Order of two Bloch levels at X in a square lattice with plane group p4

A particle in the infinite continuum has H = −∇² + V, with

V = −0.1 C₁ + 0.1 C₂ + 0.05 C₃
C₁ = cos x + cos y
C₂ = cos 2x + cos 2y
C₃ = cos(2x − y) + cos(x + 2y)

Lengths are in units of a/2π and energies of (2πħ/a)²/2m, for a square of side a. Reciprocal vectors G = (h, j) have integer entries, and |G|² = h² + j².

At Bloch vector k = (1/2, 0), sector A is even under (x, y) → (−x, −y). Sector B is odd under (−x, −y). Bound their lowest levels, E_A and E_B, and Δ = E_B − E_A.

Bounds are rounded outwards (lower ones down, upper ones up), and each term in a sum's upper bound is rounded up. Percentages and bounds on Δ come from the printed numbers.

Term by term V ≥ −(0.1×2 + 0.1×2 + 0.05×2) = −0.5, and subdividing the cell proves V ≥ v = −0.27.

Sector A has symmetrized waves of kinetic energy 0.25, 1.25, 1.25, …, of which ten are needed.

function | kinetic energy t | mean square
f₁ = cos(x/2) | 0.25 | 1/2
f₂ = cos(x/2 + y) | 1.25 | 1/2
f₃ = cos(x/2 − y) | 1.25 | 1/2
f₄ = cos(3x/2) | 2.25 | 1/2
f₅ = cos(3x/2 − y) | 3.25 | 1/2
f₆ = cos(x/2 + 2y) | 4.25 | 1/2
f₇ = cos(x/2 − 2y) | 4.25 | 1/2
f₈ = cos(5x/2) | 6.25 | 1/2
f₉ = cos(3x/2 + 2y) | 6.25 | 1/2
f₁₀ = cos(5x/2 − y) | 7.25 | 1/2

C₁f₁ = (1/2) f₁ + (1/2) f₂ + (1/2) f₃ + (1/2) f₄
C₂f₁ = (1/2) f₄ + (1/2) f₆ + (1/2) f₇ + (1/2) f₈
C₃f₁ = (1/2) f₅ + (1/2) f₆ + (1/2) f₉ + (1/2) f₁₀
Vf₁ = −0.05 f₁ − 0.05 f₂ − 0.05 f₃ + 0.025 f₅ + 0.075 f₆ + 0.05 f₇ + 0.05 f₈ + 0.025 f₉ + 0.025 f₁₀

So f₁ has energy θ = 0.25 − 0.05 = 0.2, and squared couplings (after normalization) w₂ = 0.05² = 0.0025, w₃ = 0.05² = 0.0025, w₅ = 0.025² = 0.000625, w₆ = 0.075² = 0.005625, w₇ = 0.05² = 0.0025, w₈ = 0.05² = 0.0025, w₉ = 0.025² = 0.000625 and w₁₀ = 0.025² = 0.000625. Orthogonal to f₁, H ≥ t + v ≥ 1.25 − 0.27 = 0.98. By the Schur complement, any E below 0.98 with Σ w/(t + v − E) ≤ θ − E is a lower bound. At E = 0.1906 the sum is 0.005/0.7894 + 0.000625/2.7894 + 0.008125/3.7894 + 0.003125/5.7894 + 0.000625/6.7894 ≤ 0.00634 + 0.00023 + 0.00215 + 0.00054 + 0.00010 = 0.00936, and θ − E = 0.0094, so E_A ≥ 0.1906. Temple's inequality, with variance Σw = 0.0175 and the second level at least 0.98, gives 0.2 − 0.0175/0.78 ≥ 0.1775. V averages 0.025 in f₂, so f₁ + u f₂ has energy (0.2 − 0.1 u + 1.275 u²)/(1 + u²), and u = 0.046 gives E_A ≤ 0.1977.

Sector B starts at t = 0.25, 1.25, 1.25, …, of which ten are needed.

function | t | mean square
g₁ = sin(x/2) | 0.25 | 1/2
g₂ = sin(x/2 + y) | 1.25 | 1/2
g₃ = sin(x/2 − y) | 1.25 | 1/2
g₄ = sin(3x/2) | 2.25 | 1/2
g₅ = sin(3x/2 − y) | 3.25 | 1/2
g₆ = sin(x/2 + 2y) | 4.25 | 1/2
g₇ = sin(x/2 − 2y) | 4.25 | 1/2
g₈ = sin(5x/2) | 6.25 | 1/2
g₉ = sin(3x/2 + 2y) | 6.25 | 1/2
g₁₀ = sin(5x/2 − y) | 7.25 | 1/2

C₁g₁ = −(1/2) g₁ + (1/2) g₂ + (1/2) g₃ + (1/2) g₄
C₂g₁ = −(1/2) g₄ + (1/2) g₆ + (1/2) g₇ + (1/2) g₈
C₃g₁ = −(1/2) g₅ − (1/2) g₆ + (1/2) g₉ + (1/2) g₁₀
Vg₁ = 0.05 g₁ − 0.05 g₂ − 0.05 g₃ − 0.1 g₄ − 0.025 g₅ + 0.025 g₆ + 0.05 g₇ + 0.05 g₈ + 0.025 g₉ + 0.025 g₁₀

Here θ = 0.25 + 0.05 = 0.3, and w₂ = 0.05² = 0.0025, w₃ = 0.05² = 0.0025, w₄ = 0.1² = 0.01, w₅ = 0.025² = 0.000625, w₆ = 0.025² = 0.000625, w₇ = 0.05² = 0.0025, w₈ = 0.05² = 0.0025, w₉ = 0.025² = 0.000625 and w₁₀ = 0.025² = 0.000625. E must stay below 1.25 − 0.27 = 0.98. At E = 0.285 the sum is 0.005/0.695 + 0.01/1.695 + 0.000625/2.695 + 0.003125/3.695 + 0.003125/5.695 + 0.000625/6.695 ≤ 0.0072 + 0.0059 + 0.0003 + 0.0009 + 0.0006 + 0.0001 = 0.0150, and θ − E = 0.015, so E_B ≥ 0.285. Temple's inequality, with variance Σw = 0.0225, gives 0.3 − 0.0225/0.68 ≥ 0.266. V averages 0 in g₄, so g₁ + u g₄ has energy (0.3 − 0.2 u + 2.25 u²)/(1 + u²), and u = 0.051 gives E_B ≤ 0.295.

So far 0.0873 ≤ Δ ≤ 0.1044, which already puts A lower. Now let P project on a sector's n functions of least kinetic energy, listed above or not. Ritz's upper bound ignores the rest. Schur's lower bound keeps the couplings to them, but lowers V to −0.27 among them. Aronszajn's lowers W = V + 0.27 ≥ 0 to WP(PWP)⁻¹PW, and also bounds the second level, which Temple's inequality needs.

sector | n | Ritz (upper) | Schur | Aronszajn | Temple | (upper − best lower)/splitting | time
A | 1 | 0.2000 | 0.1906 | 0.1910 | 0.1775 | 9.4% | 3 ms
A | 3 | 0.1954 | 0.1924 | 0.1924 | 0.1837 | 3.1% | 3 ms
A | 8 | 0.19324 | 0.19255 | 0.19256 | 0.18938 | 0.71% | 4 ms
A | 19 | 0.19258345 | 0.19258323 | 0.19258323 | 0.19258033 | 0.00023% | 4 ms
B | 1 | 0.300 | 0.285 | 0.285 | 0.266 | 16% | 3 ms
B | 3 | 0.2953 | 0.2874 | 0.2876 | 0.2739 | 8.0% | 3 ms
B | 8 | 0.28892 | 0.28825 | 0.28825 | 0.28430 | 0.70% | 3 ms
B | 19 | 0.2882823 | 0.2882810 | 0.2882811 | 0.2882648 | 0.0013% | 4 ms

Hence 0.09569765 ≤ Δ ≤ 0.09569907, and A is lower. Among all the levels at this k (uncertified), E_A is band 1 and E_B is band 2.

First-order perturbation theory gives Δ = 0.1. Second order gives 0.2 − 0.005/1 − 0.000625/3 − 0.008125/4 − 0.003125/6 − 0.000625/7 ≈ 0.19215 for A, which is provably too low, by about 0.45% of |Δ|. For B it gives 0.3 − 0.005/1 − 0.01/2 − 0.000625/3 − 0.003125/4 − 0.003125/6 − 0.000625/7 ≈ 0.28840, which is provably too high, by about 0.12% of |Δ|.

Against E_A ≈ 0.1925832 (from a more precise calculation), at n = 8 the Ritz value, 0.1932346, is 0.0006514 too high and the Schur bound, 0.1925572, is 0.0000260 too low. The omitted part of the state has mean kinetic energy 6.4 and mean potential −0.03 (uncertified), where the bound assumes −0.27. Giving every omitted function the least of their kinetic energies, 6.25, makes the Schur bound 0.1925356, which multiplies its error by 1.8. Using the floor −0.5 instead makes the Schur bound 0.1925300, which multiplies its error by 2.0.